The curvature of the energy in N for hard-core bosons on the complete bipartite graph of 2 + 3 sites

The bonds ⟨ij⟩ are 1–3, 1–4, 1–5, 2–3, 2–4, 2–5. N bosons, at most one to a site, have H = Σ [V nᵢnⱼ − t(bᵢ†bⱼ + bⱼ†bᵢ)]. With E(N) the lowest eigenvalue, is G = E(N + 1) + E(N − 1) − 2E(N) positive?
  (a) N = 2; t = 1; V = −4
  (b) N = 2; t = 3; V = 4
  (c) N = 2; t = 2; V = −1

Bounds are rounded outwards (lower ones down, upper ones up). Percentages come from the rounded numbers as printed.

(a) Take N = 1. No off-diagonal element is positive, so by Perron–Frobenius some ground state is nonnegative and has every symmetry. Up to the site permutations (3 4 5), (1 2) and (3 4), the amplitudes (with their weights) are ψ₁ on 10000 (2), ψ₂ on 00100 (3). The weight w counts the configurations that share an amplitude. H is symmetric for the squared norm Σ wψ², and ⟨H⟩ = Σ wψ(Hψ)/Σ wψ². On the amplitudes, H acts as
  (Hψ)₁ = −3ψ₂
  (Hψ)₂ = −2ψ₁
For any positive ψ, the lowest level is a weighted average of the entry-by-entry ratios Hψ/ψ, as the overlap of ψ with that nonnegative ground state shows. So the least ratio is a lower bound (Barta), while ⟨H⟩ is an upper bound. ψ = (38, 31) gives Hψ = (−93, −76), with ratios of about −2.45, −2.45. The least gives E(1) ≥ −76/31 ≥ −2.4517, and ⟨H⟩ = (−7068 − 7068)/(2888 + 2883) ≤ −2.4494.

Take N = 2. The amplitudes (with their weights) are ψ₁ on 11000 (1), ψ₂ on 10100 (6), ψ₃ on 00110 (3). Now
  (Hψ)₁ = −6ψ₂
  (Hψ)₂ = −ψ₁ − 4ψ₂ − 2ψ₃
  (Hψ)₃ = −4ψ₂
ψ = (24, 25, 16) gives Hψ = (−150, −156, −100), with ratios −6.25, −6.24, −6.25. The least gives E(2) ≥ −25/4 = −6.25, and ⟨H⟩ = (−3600 − 23400 − 4800)/(576 + 3750 + 768) = −5300/849 ≤ −6.2426.

Take N = 3. The amplitudes (with their weights) are ψ₁ on 11100 (3), ψ₂ on 10110 (6), ψ₃ on 00111 (1). Now
  (Hψ)₁ = −8ψ₁ − 4ψ₂
  (Hψ)₂ = −2ψ₁ − 8ψ₂ − ψ₃
  (Hψ)₃ = −6ψ₂
ψ = (31, 24, 13) gives Hψ = (−344, −267, −144), with ratios of about −11.10, −11.125, −11.08. The least gives E(3) ≥ −89/8 = −11.125, and ⟨H⟩ = (−31992 − 38448 − 1872)/(2883 + 3456 + 169) ≤ −11.1112.

Hence G ≥ −11.125 − 2.4517 − 2·(−6.2426) = −1.0915 and G ≤ −11.1112 − 2.4494 − 2·(−6.25) = −1.0606, a range of 2.9% of the uncertified numerical value −1.075. So G < 0, and N = 2 minimizes E − μN at no chemical potential μ.

(b) Take N = 1. Up to the site permutations (3 4 5), (1 2) and (3 4), the amplitudes (with their weights) are ψ₁ on 10000 (2), ψ₂ on 00100 (3). Now
  (Hψ)₁ = −9ψ₂
  (Hψ)₂ = −6ψ₁
ψ = (38, 31) gives Hψ = (−279, −228), with ratios of about −7.34, −7.35. The least gives E(1) ≥ −228/31 ≥ −7.3549, and ⟨H⟩ = (−21204 − 21204)/(2888 + 2883) ≤ −7.3484.

Take N = 2. The amplitudes (with their weights) are ψ₁ on 11000 (1), ψ₂ on 10100 (6), ψ₃ on 00110 (3). Now
  (Hψ)₁ = −18ψ₂
  (Hψ)₂ = −3ψ₁ + 4ψ₂ − 6ψ₃
  (Hψ)₃ = −12ψ₂
ψ = (21, 11, 14) gives Hψ = (−198, −103, −132), with ratios of about −9.43, −9.36, −9.43. The least gives E(2) ≥ −66/7 ≥ −9.4286, and ⟨H⟩ = (−4158 − 6798 − 5544)/(441 + 726 + 588) = −1100/117 ≤ −9.4017.

Take N = 3. The amplitudes (with their weights) are ψ₁ on 11100 (3), ψ₂ on 10110 (6), ψ₃ on 00111 (1). Now
  (Hψ)₁ = 8ψ₁ − 12ψ₂
  (Hψ)₂ = −6ψ₁ + 8ψ₂ − 3ψ₃
  (Hψ)₃ = −18ψ₂
ψ = (6, 7, 21) gives Hψ = (−36, −43, −126), with ratios of about −6, −6.14, −6. The least gives E(3) ≥ −43/7 ≥ −6.1429, and ⟨H⟩ = (−648 − 1806 − 2646)/(108 + 294 + 441) = −1700/281 ≤ −6.0498.

Hence G ≥ −6.1429 − 7.3549 − 2·(−9.4017) = 5.3056 and G ≤ −6.0498 − 7.3484 − 2·(−9.4286) = 5.459, a range of 2.8% of the numerical value 5.405. So G > 0, and at any chemical potential μ strictly between −2.0468 and 3.2588, E − μN is lower at N = 2 than at 1 or 3.

(c) Take N = 1. Up to the site permutations (3 4 5), (1 2) and (3 4), the amplitudes (with their weights) are ψ₁ on 10000 (2), ψ₂ on 00100 (3). Now
  (Hψ)₁ = −6ψ₂
  (Hψ)₂ = −4ψ₁
ψ = (38, 31) gives Hψ = (−186, −152), with ratios of about −4.89, −4.90. The least gives E(1) ≥ −152/31 ≥ −4.9033, and ⟨H⟩ = (−14136 − 14136)/(2888 + 2883) ≤ −4.8989.

Take N = 2. The amplitudes (with their weights) are ψ₁ on 11000 (1), ψ₂ on 10100 (6), ψ₃ on 00110 (3). Now
  (Hψ)₁ = −12ψ₂
  (Hψ)₂ = −2ψ₁ − ψ₂ − 4ψ₃
  (Hψ)₃ = −8ψ₂
ψ = (3, 2, 2) gives Hψ = (−24, −16, −16), and the ratios are all equal, so E(2) = −8.

Take N = 3. The amplitudes (with their weights) are ψ₁ on 11100 (3), ψ₂ on 10110 (6), ψ₃ on 00111 (1). Now
  (Hψ)₁ = −2ψ₁ − 8ψ₂
  (Hψ)₂ = −4ψ₁ − 2ψ₂ − 2ψ₃
  (Hψ)₃ = −12ψ₂
ψ = (18, 16, 21) gives Hψ = (−164, −146, −192), with ratios of about −9.11, −9.125, −9.14. The least gives E(3) ≥ −64/7 ≥ −9.1429, and ⟨H⟩ = (−8856 − 14016 − 4032)/(972 + 1536 + 441) = −8968/983 ≤ −9.1230.

Hence G ≥ −9.1429 − 4.9033 − 2·(−8) = 1.9538 and G ≤ −9.123 − 4.8989 − 2·(−8) = 1.9781, a range of 1.2% of the numerical value 1.978. So G > 0, and at any chemical potential μ strictly between −3.0967 and −1.1429, E − μN is lower at N = 2 than at 1 or 3.